Contact forces on a line: energy bounds for AABB and AAABB with masses 6 : 1

Particles on a continuous line, at zero total momentum, have H = Σpᵢ²/2mᵢ − Σgᵢⱼ δ(xᵢ − xⱼ), with ħ = 1, masses m_A = 6 and m_B = 1, and couplings g_AA = 1, g_AB = 1 and g_BB = 1. Like particles are bosons. Bound the bottom E of the spectrum of AABB and AAABB, and test its stability.

Bounds given as decimals are rounded outwards (lower ones down, upper ones up), and decimal values of ε down. Percentages come from the printed numbers.

Pairs. If the kinetic energy is shared out as Σaᵢⱼpᵢⱼ², with pᵢⱼ conjugate to xᵢ − xⱼ, each attractive pair contributes at least −g²/4a. With μ the reduced mass, the naive a = 1/[2μ(N − 1)], for N particles, drops the pairs' overall motion, and Hall and Post's a = (mᵢ + mⱼ)/(2μΣm) does not. Their optimized version also mixes spectators' momenta into each pᵢⱼ (particles are numbered alphabetically). Percentages are gaps to the best upper bound, relative to its size.
For AABB, the attractive pairs AA, AB and BB get a = (1/18, 7/36, 1/3) and E ≥ −9/2 + 4 × (−9/7) − 3/4 = −291/28 (90%), or a = (1/7, 7/24, 1/7) and E ≥ −7/4 + 4 × (−6/7) − 7/4 = −97/14 (27%). With p₁₂ = (p₁ − p₂)/2, p₁₃ = (p₁ − p₃)/2 + (7/20)p₂ + (3/10)p₄ and p₃₄ = (p₃ − p₄)/2, the shares can be a = (0.14285, 0.26455, 0.32275), rounded down, and E ≥ −6.305 (15%).
For AAABB, the attractive pairs AA, AB and BB get a = (1/24, 7/48, 1/4) and E ≥ 3 × (−6) + 6 × (−12/7) − 1 = −205/7 (114%), or a = (1/10, 49/240, 1/10) and E ≥ 3 × (−5/2) + 6 × (−60/49) − 5/2 = −850/49 (27%). With p₁₂ = (p₁ − p₂)/2, p₁₄ = (p₁ − p₄)/2 + (5/14)(p₂ + p₃) + (9/28)p₅ and p₄₅ = (p₄ − p₅)/2, the shares can be a = (0.10078, 0.18967, 0.23210), rounded down, and E ≥ −16.43 (20%).

Orderings. Cut space into the orderings of the particles, and split each contact's g into shares y and y′ for the two orderings that meet there. In one ordering, give the particles numbers u that step up by y from left to right. Completing the squares |∂ᵢΨ + 2mᵢuᵢΨ|², with Σmu shifted to 0, absorbs those shares and leaves the energy ε = −2[Σmu² − (Σmu)²/Σm], so E ≥ min ε. One choice is y = g/2. Another is Barta's, 2mᵢuᵢ = −∂ᵢ ln ψ for ψ = exp(−Σκᵢⱼ|xᵢ − xⱼ|) with κ = μg, and then ε is ψ's local energy. Mirror images are counted together.
For AABB, κ = 3 (AA), 6/7 (AB) and 1/2 (BB).
ordering | ε for y = g/2 | 2mu from ψ | its ε
AABB | −145/28 | −33/7, 9/7, 17/14, 31/14 | −145/28
ABAB | −55/7 | −33/7, −1/2, 3, 31/14 | −145/28
ABBA | −55/4 | −33/7, −1/2, 1/2, 33/7 | −3.955
BAAB | −15/4 | −31/14, −3, 3, 31/14 | −6.404
Halving is limited by ABBA, where u = (0, 1/2, 1, 3/2) and E ≥ −2[59/4 − (21/2)²/14] = −55/4 (152%). Barta's choice is limited by BAAB, and gives E ≥ −6.404 (17%).
For AAABB, κ = 3 (AA), 6/7 (AB) and 1/2 (BB).
ordering | ε for y = g/2 | 2mu from ψ | its ε
AAABB | −95/8 | −54/7, −12/7, 30/7, 29/14, 43/14 | −13.60
AABAB | −35/2 | −54/7, −12/7, 5/14, 6, 43/14 | −12.99
AABBA | −215/8 | −54/7, −12/7, 5/14, 19/14, 54/7 | −11.15
ABAAB | −135/8 | −54/7, −19/14, 0, 6, 43/14 | −13.60
ABABA | −25 | −54/7, −19/14, 0, 19/14, 54/7 | −11.77
BAAAB | −10 | −43/14, −6, 0, 6, 43/14 | −15.44
Halving is limited by AABBA, where u = (0, 1/2, 1, 3/2, 2) and E ≥ −2[115/4 − (35/2)²/20] = −215/8 (96%). Barta's choice is limited by BAAAB, and gives E ≥ −15.44 (13%).

Best shares. Maximizing min ε, with y + y′ ≥ g at each contact, is a convex problem, whose solution is rounded here. The last column compares its multipliers with the orderings' probabilities in the best one-term trial state, each rounded so that they add up to 1. For AABB:
ordering | y | ε | probability
AABB | 0.5, 0.543, 0.5 | −5.480 | 0.383 / 0.389
ABAB | 0.253, 0.457, 0.783 | −5.483 | 0.249 / 0.257
ABBA | 0.217, 0.5, 0.217 | −5.485 | 0.047 / 0.055
BAAB | 0.747, 0.5, 0.747 | −5.477 | 0.321 / 0.299
So E ≥ −5.485, and with six decimals in y, E ≥ −5.480 (0.29%, 0.06 s).
For AAABB:
ordering | y | ε | probability
AAABB | 0.5, 0.5, 0.691, 0.5 | −13.73 | 0.306 / 0.306
AABAB | 0.5, 0.403, 0.309, 0.935 | −13.73 | 0.167 / 0.171
AABBA | 0.5, 0.367, 0.5, 0.065 | −13.74 | 0.056 / 0.063
ABAAB | 0.11, 0.597, 0.5, 0.922 | −13.74 | 0.178 / 0.181
ABABA | 0.078, 0.633, 0.633, 0.078 | −13.74 | 0.030 / 0.033
BAAAB | 0.89, 0.5, 0.5, 0.89 | −13.73 | 0.263 / 0.246
So E ≥ −13.74, and with six decimals in y, E ≥ −13.730 (0.18%, 0.03 s).

Upper bounds. The state exp(−Σ c × gap between neighbours) is continuous if each rate c depends only on the two groups that the gap separates, and an ordering then has weight Π1/c, as does its mirror image.
For AABB, ψ has c = 33/7 (A|ABB), 31/14 (B|AAB), 24/7 (AA|BB) and 73/14 (AB|AB), and the weighted mean of its unrounded ε gives E ≤ −5.444. Rates (4.9, 2.1, 3.5, 5.3) give −5.455, and a sum of six such terms gives −5.464 (1.7 s).
For AAABB, ψ has c = 54/7 (A|AABB), 43/14 (B|AAAB), 66/7 (AA|ABB), 127/14 (AB|AAB) and 36/7 (BB|AAA), and the weighted mean of its unrounded ε gives E ≤ −13.67. Rates (7.9, 2.9, 9.6, 9.1, 5.1) give −13.697, and a sum of six such terms gives −13.705 (1.6 s).

Result. The same method bounds the fragments, whose energies are the break-up thresholds. For AABB, −5.480 ≤ E ≤ −5.464. The thresholds obey E(AAB) ≥ −2.987, E(BB) + E(AA) ≥ −1.750, E(ABB) ≥ −1.484 and E(AB) + E(AB) ≥ −0.858, so AABB is stable by at least 2.4. For AAABB, −13.730 ≤ E ≤ −13.705. The thresholds obey E(AAAB) ≥ −9.171, E(AAA) + E(BB) ≥ −6.250, E(AABB) ≥ −5.480 and E(AAB) + E(AB) ≥ −3.415, and the rest are no lower than the last, so AAABB is stable by at least 4.5.